A bound from hypervirial identities for a quadratic-plus-quartic potential in three dimensions

(a) A particle in three dimensions has H = −∇² + V with V = r⁴/4 − r²/2 (ħ²/2m = 1). E₀ is its lowest energy with angular momentum ℓ = 1. Bound E₀ from below using only the relations between the moments of an eigenstate.
(b) As in (a), with V = r⁴ − r²/2.
(c) As in (a), with V = 2r⁴ − r²/2.

Bounds are rounded outwards (lower ones down, upper ones up). Gaps and percentages come from the rounded numbers as printed.

(a) Writing ψ = rYf(r), with Y a spherical harmonic, makes f a radial function in 5 dimensions, with ∇²f = f″ + 4f′/r and weight r⁴.

In an eigenstate the commutator of H with rⁿ⁺¹ d/dr averages to zero. Eliminating f′² by the equation of motion leaves E⟨rⁿ⟩ = ⟨rⁿV + rⁿ⁺¹V′/(2n + 2)⟩ − (n(n − 3)(n + 3)/(4(n + 1)))⟨rⁿ⁻²⟩. A combination of these reads E⟨w⟩ = ⟨wU⟩, and if its weight w(r) is positive then E ≥ inf U.

Here
  n = 2: E⟨r²⟩ = ⟨5r⁶/12 − 2r⁴/3 + 5/6⟩
The weight w = r² gives wU = 5r⁶/12 − 2r⁴/3 + 5/6, and
  r²(U − 4/9) = 5r⁶/12 − 2r⁴/3 − 4r²/9 + 5/6 = (r² − 4/3)²(5r²/12 + 4/9) + 7/162 ≥ 0
so E₀ ≥ 4/9 > 0.444.

Add
  n = 4: E⟨r⁴⟩ = ⟨7r⁸/20 − 3r⁶/5 − 7r²/5⟩
  n = 6: E⟨r⁶⟩ = ⟨9r¹⁰/28 − 4r⁸/7 − 81r⁴/14⟩
The weight w = r⁶ − 8r⁴ + 17r² = r²(r² − 4)² + r² gives wU = 9r¹⁰/28 − 118r⁸/35 + 713r⁶/60 − 719r⁴/42 + 56r²/5 + 85/6, and
  r²(r⁴ − 8r² + 17)(U − 3/2) = 9r¹⁰/28 − 118r⁸/35 + 623r⁶/60 − 215r⁴/42 − 143r²/10 + 85/6 = (r² − 9/2)²[(r² − 4/3)²(9r²/28 + 53/140) + 3r²/560 + 11/2520] + 179r²/320 + 1511/3360 ≥ 0
so E₀ ≥ 3/2 = 1.5.

Upper bound. The mean energy of any trial state is at least E₀. The state f = e^(−ar²/2) has ⟨rⁿ⁺²⟩/⟨rⁿ⟩ = (n + 5)/(2a), and kinetic energy 5a/2. So ⟨H⟩ = 5a/2 + 35/(16a²) − 5/(4a), which has a minimum near a = 1.07, and a = 1 gives E₀ ≤ 5/2 + 35/16 − 5/4 = 55/16 < 3.438.

A more flexible state does better. Take f = (1 + r²/2)φ with φ = e^(−3r²/4), so that f′/φ = −3r³/4 − r/2. Averaging over the normalized φ², ⟨rⁿ⁺²⟩/⟨rⁿ⟩ = (n + 5)/3, so ⟨r²⟩ = 5/3, ⟨r⁴⟩ = 35/9, ⟨r⁶⟩ = 35/3 and ⟨r⁸⟩ = 385/9. Then
  norm = ⟨r⁴/4 + r² + 1⟩ = 35/36 + 5/3 + 1 = 131/36
  kinetic = ⟨9r⁶/16 + 3r⁴/4 + r²/4⟩ = 105/16 + 35/12 + 5/12 = 475/48
  potential = ⟨r⁸/16 + r⁶/8 − r⁴/4 − r²/2⟩ = 385/144 + 35/24 − 35/36 − 5/6 = 335/144
and E₀ ≤ (475/48 + 335/144)/(131/36) = 440/131 < 3.359.

So 1.500 ≤ E₀ ≤ 3.359, a gap of 52% of the height above the bottom of the well (3.60). Numerically (uncertified) E₀ ≈ 3.3472. On the same scale the lower bounds 0.444 and 1.500 miss it by 81% and 51%, and the upper bounds 3.438 and 3.359 by 2.5% and 0.33%.

(b) Here
  n = 2: E⟨r²⟩ = ⟨5r⁶/3 − 2r⁴/3 + 5/6⟩
The weight w = r² gives wU = 5r⁶/3 − 2r⁴/3 + 5/6, and
  r²(U − 4/3) = 5r⁶/3 − 2r⁴/3 − 4r²/3 + 5/6 = (r² − 2/3)²(5r²/3 + 14/9) + 23/162 ≥ 0
so E₀ ≥ 4/3 > 1.33.

Add
  n = 4: E⟨r⁴⟩ = ⟨7r⁸/5 − 3r⁶/5 − 7r²/5⟩
  n = 6: E⟨r⁶⟩ = ⟨9r¹⁰/7 − 4r⁸/7 − 81r⁴/14⟩
The weight w = r⁶ − 5r⁴ + 7r² = r²(r² − 5/2)² + 3r²/4 gives wU = 9r¹⁰/7 − 53r⁸/7 + 44r⁶/3 − 439r⁴/42 + 7r² + 35/6, and
  r²(r⁴ − 5r² + 7)(U − 16/5) = 9r¹⁰/7 − 53r⁸/7 + 172r⁶/15 + 233r⁴/42 − 77r²/5 + 35/6 = (r² − 7/10)²[(r² − 3)²(9r²/7 + 33/35) + (r² − 5/3)² + r²/245 + 202/315] + 841r⁶/4900 + 236r⁴/2625 ≥ 0
so E₀ ≥ 16/5 = 3.2.

Upper bound. The state f = e^(−ar²/2) has ⟨rⁿ⁺²⟩/⟨rⁿ⟩ = (n + 5)/(2a), and kinetic energy 5a/2. So ⟨H⟩ = 5a/2 + 35/(4a²) − 5/(4a), which has a minimum near a = 1.83, and a = 7/4 gives E₀ ≤ 35/8 + 20/7 − 5/7 = 365/56 < 6.52.

So 3.20 ≤ E₀ ≤ 6.52, a gap of 51% of the height above the bottom of the well (6.49). Numerically (uncertified) E₀ ≈ 6.425. On the same scale the lower bounds 1.33 and 3.20 miss it by 79% and 50%, and the upper by 1.5%.

(c) Here
  n = 2: E⟨r²⟩ = ⟨10r⁶/3 − 2r⁴/3 + 5/6⟩
The weight w = r² gives wU = 10r⁶/3 − 2r⁴/3 + 5/6, and
  r²(U − 11/6) = 10r⁶/3 − 2r⁴/3 − 11r²/6 + 5/6 = (r² − 1/2)²(10r²/3 + 8/3) + 1/6 ≥ 0
so E₀ ≥ 11/6 > 1.83.

Add
  n = 4: E⟨r⁴⟩ = ⟨14r⁸/5 − 3r⁶/5 − 7r²/5⟩
  n = 6: E⟨r⁶⟩ = ⟨18r¹⁰/7 − 4r⁸/7 − 81r⁴/14⟩
The weight w = r⁶ − 4r⁴ + 9r²/2 = r²(r² − 2)² + r²/2 gives wU = 18r¹⁰/7 − 412r⁸/35 + 87r⁶/5 − 123r⁴/14 + 28r²/5 + 15/4, and
  r²(2r⁴ − 8r² + 9)(U − 17/4) = 36r¹⁰/7 − 824r⁸/35 + 263r⁶/10 + 115r⁴/7 − 541r²/20 + 15/2 = (r² − 1/2)²[(r² − 2)²(36r²/7 + 6/35) + 2(r² − 929/280)² + 6569/39200] + (2673/560)(r² − 11/18)² ≥ 0
so E₀ ≥ 17/4 = 4.25.

Upper bound. The state f = e^(−ar²/2) has ⟨rⁿ⁺²⟩/⟨rⁿ⟩ = (n + 5)/(2a), and kinetic energy 5a/2. So ⟨H⟩ = 5a/2 + 35/(2a²) − 5/(4a), which has a minimum near a = 2.34, and a = 5/2 gives E₀ ≤ 25/4 + 14/5 − 1/2 = 171/20 = 8.55.

So 4.25 ≤ E₀ ≤ 8.55, a gap of 51% of the height above the bottom of the well (8.45). Numerically (uncertified) E₀ ≈ 8.418. On the same scale the lower bounds 1.83 and 4.25 miss it by 78% and 49%, and the upper by 1.6%.